Weighted clusters for the spin-1 bilinear-biquadratic model on the square-octagon lattice, J = (1, 1), b = 0.2

Spins 1 sit on the infinite square-octagon lattice (4.8²). Its 2D cell has four sites (A1 to A4), and A4(0,−1) is A4 shifted by (0,−1) cells. Each cell's six bonds form two symmetry classes:
class 1, J₁ = 1: A1–A2, A1–A3, A2–A4, A3–A4 (making squares)
class 2, J₂ = 1: A1–A4(0,−1), A2–A3(1,0) (making dimers)
H = Σ J [Sᵢ·Sⱼ + b (Sᵢ·Sⱼ)²] counts each bond once, with b = 0.2 and ħ = 1. Bound the ground-state energy per site, e.

Bounds are rounded outwards (lower ones down, upper ones up). Unless stated otherwise, gaps and percentages come from the printed numbers.

Let c₁, c₂ be the means of ⟨S·S⟩ over each class and q₁, q₂ those of ⟨(S·S)²⟩ over each class. Then e = c₁ + 0.5 c₂ + 0.2 q₁ + 0.1 q₂. One bond has S·S = −2, −1, 1 at total spin 0, 1, 2, with levels −1.2, −0.8, 1.2. Term by term, e ≥ −(3/2) × 1.2 = −1.8000.

Any state bounds e from above. These repeat a unit along the given cell vectors, perhaps with commuting or disjoint gates on top, so that interval arithmetic can evaluate them on the infinite lattice.
optimized unit | repeated by | e ≤
eight unentangled spins | (1,1) (1,−1) | −0.9 + 10⁻⁶
one 8-site cluster | (1,1) (1,−1) | −1.0919
one 8-site cluster joined by two 3-site and one 2-site gate | (1,1) (1,−1) | −1.1680

For Anderson's cluster bound, spread one cell's total couplings, 4 for c₁, 2 for c₂, 0.8 for q₁ and 0.4 for q₂, over the matching terms in a cluster, to make an operator W. Averaged over its symmetry copies, ⟨W⟩ = 4e in the ground state, so e ≥ λ/4 for its lowest eigenvalue λ. The weights can be tuned, and other terms added with weights that cancel over equivalent places, since neither changes that average. These are six of 32 clusters tried with tuned weights, each the best trade-off of bound and simplicity in its size range, except V, picked as a weaker contrast:
I, A1 with its three neighbours: A1, A4(0,−1), A2, A3
II, A1 with its three neighbours and one further site: A1, A4(0,−1), A2, A3, A4
III, A1 with its three neighbours and three further sites: A1, A4(0,−1), A2, A3, A4, A2(−1,0), A3(1,0)
IV, a class-2 bond with its four neighbours and two further sites: A1, A4(0,−1), A2(0,−1), A2, A3(0,−1), A3, A1(0,−1), A2(−1,−1)
V, an octagon: A1, A2, A3(1,0), A1(1,0), A4(1,−1), A3(1,−1), A2(0,−1), A4(0,−1)
VI, A1 with its three neighbours and six further sites: A1, A4(0,−1), A2, A3, A4, A2(0,−1), A3(0,−1), A1(0,−1), A2(−1,0), A3(1,0)

The table has certified lower bounds on e, with the number of free weights in brackets. The gap is from a row's best bound to the best trial state's energy, relative to 1.5680, that state's depth below the infinite-temperature energy 0.4.
cluster | sites | bonds by class | equal weights | tuned weights | added pair terms | added four-site terms | gap | seconds
I | 4 | 2+1 | −1.2955 | none free | none free | none free | 8.1% | <0.1
II | 5 | 4+1 | −1.3515 | −1.2928 (2) | −1.2919 (4) | none free | 7.9% | 0.2
III | 7 | 4+3 | −1.2698 | −1.2626 (4) | −1.2549 (12) | −1.2549 (33) | 5.5% | 0.7
IV | 8 | 6+2 | −1.2826 | −1.2491 (12) | −1.2251 (34) | −1.2241 (108) | 3.6% | 14
V | 8 | 4+4 | −1.4347 | none free | none free | none free | 17% | 0.1
VI | 10 | 8+3 | −1.2820 | −1.2323 (8) | −1.2200 (26) | not run | 3.3% | 30
On VI, tuned weights close 44% of the gap from −1.2820 and added pair terms 11%. The 7 sites of III beat the 8 of V by 0.1798.

Number the sites of VI from 1 to 10. Each row's terms share its weight evenly.
for | terms | equal weight | mean in a ground state of that W | tuned weight
c₁ | 1–3, 1–4 | 1 | −1.118 | 1.98
c₁ | 2–6, 2–7 | 1 | −1.266 | 0.97
c₁ | 3–5, 4–5 | 1 | −1.267 | 0.92
c₁ | 6–8, 7–8 | 1 | −1.470 | 0.13
c₂ | 1–2 | 2/3 | −1.240 | 1.15
c₂ | 3–10, 4–9 | 4/3 | −1.438 | 0.85
q₁ | 1–3, 1–4 | 0.2 | 2.053 | 0.31
q₁ | 2–6, 2–7 | 0.2 | 2.208 | 0.17
q₁ | 3–5, 4–5 | 0.2 | 2.217 | 0.25
q₁ | 6–8, 7–8 | 0.2 | 2.502 | 0.07
q₂ | 1–2 | 2/15 | 2.143 | 0.2
q₂ | 3–10, 4–9 | 4/15 | 2.459 | 0.2
Equal weights let c₁ be −1.470 on 6–8 but −1.118 on the equivalent 1–3. Tuning gives these two terms the weights 0.065 and 0.99, and both means become −1.267 in a mixture of the tuned W's lowest states. For total Sᶻ = 0, 1, 2, 3, 4, W's lowest levels are −4.9288, −4.9288, −4.9288, −4.8999, −4.7420, and no other sector goes below the least of them. With these rounded weights, interval Cholesky factorization proves W ≥ −4.9289, so e ≥ −1.2323.

That optimum still tells apart operators that the lattice makes equivalent. Added terms equalize the sets (a) and (b) in turn, each the best of up to four tried, using six of the 18 further free weights.
set | added terms | mean just before its turn | weight
(a) | S·S on 1–6, 1–7 | 0.826 | −0.267
(a) | S·S on 1–9, 1–10 | 0.824 | −0.168
(a) | S·S on 2–3, 2–4 | 0.835 | 0.074
(a) | S·S on 5–9, 5–10 | 0.943 | 0.361
(b) | S·S on 1–5 | 0.912 | −0.099
(b) | S·S on 2–8 | 0.923 | 0.069
(b) | S·S on 3–4 | 0.910 | −0.181
(b) | S·S on 6–7 | 0.988 | 0.211
The twelve earlier weights are now 2.267, 0.731, 0.893, 0.109, 1.102, 0.898, 0.44, 0.102, 0.234, 0.024, 0.237, 0.163. With this rounding, W ≥ −4.8836, so e ≥ −1.2209, a gain of 0.0114. With unrounded weights, the two steps bring 71% and 29% of the gain. The table's −1.2200 comes from a separate certificate, with all 26 free weights tuned to seven decimals.

The best lower bound is the table's entry for VI with added pair terms, whose certificate isn't printed. So −1.2200 ≤ e ≤ −1.1680, which is 0.2680 to 0.3200 below the unentangled state's −0.9. Diagonalizing 8 sites with periods (1,1) (1,−1) gives an uncertified −1.2533, which the lower bound rules out for the infinite lattice.
uncertified mean | optimum of cluster VI | best trial state | difference × coefficient in e
c₁ | −1.2636 | −1.2241 | 0.0395
c₂ | −1.2417 | −1.1849 | 0.0284
q₁ | 2.2329 | 2.1859 | −0.0094
q₂ | 2.1793 | 2.1133 | −0.0066
The last column adds up to 0.0519, which differs from cluster VI's gap of 0.0520 owing to rounding.

Retuning cluster IV, without added terms, at other values of b gives these bounds, beside its uncertified means:
b | e ≥ | c₁ | c₂ | q₁ | q₂
−0.4 | −3.3720 | −1.27 | −1.28 | 2.43 | 2.46
−0.2 | −2.6468 | −1.28 | −1.30 | 2.38 | 2.42
0 | −1.9368 | −1.28 | −1.30 | 2.33 | 2.35
0.4 | −0.5953 | −1.24 | −1.24 | 2.12 | 2.07
0.6 | −0.0638 | −0.83 | −1.00 | 1.45 | 1.31
1 | 0.6646 | −0.58 | −0.84 | 1.14 | 1.05
Used as a trial state at another b, the original ground state has energy e + (q₁ + 0.5 q₂)(b − 0.2), which can't be below that row's bound. Since e ≤ −1.1680, b = 0.4 gives q₁ + 0.5 q₂ ≥ (−0.5953 + 1.1680)/0.2 ≥ 2.863 and b = −0.4 gives q₁ + 0.5 q₂ ≤ (−3.3720 + 1.1680)/(−0.6) ≤ 3.674.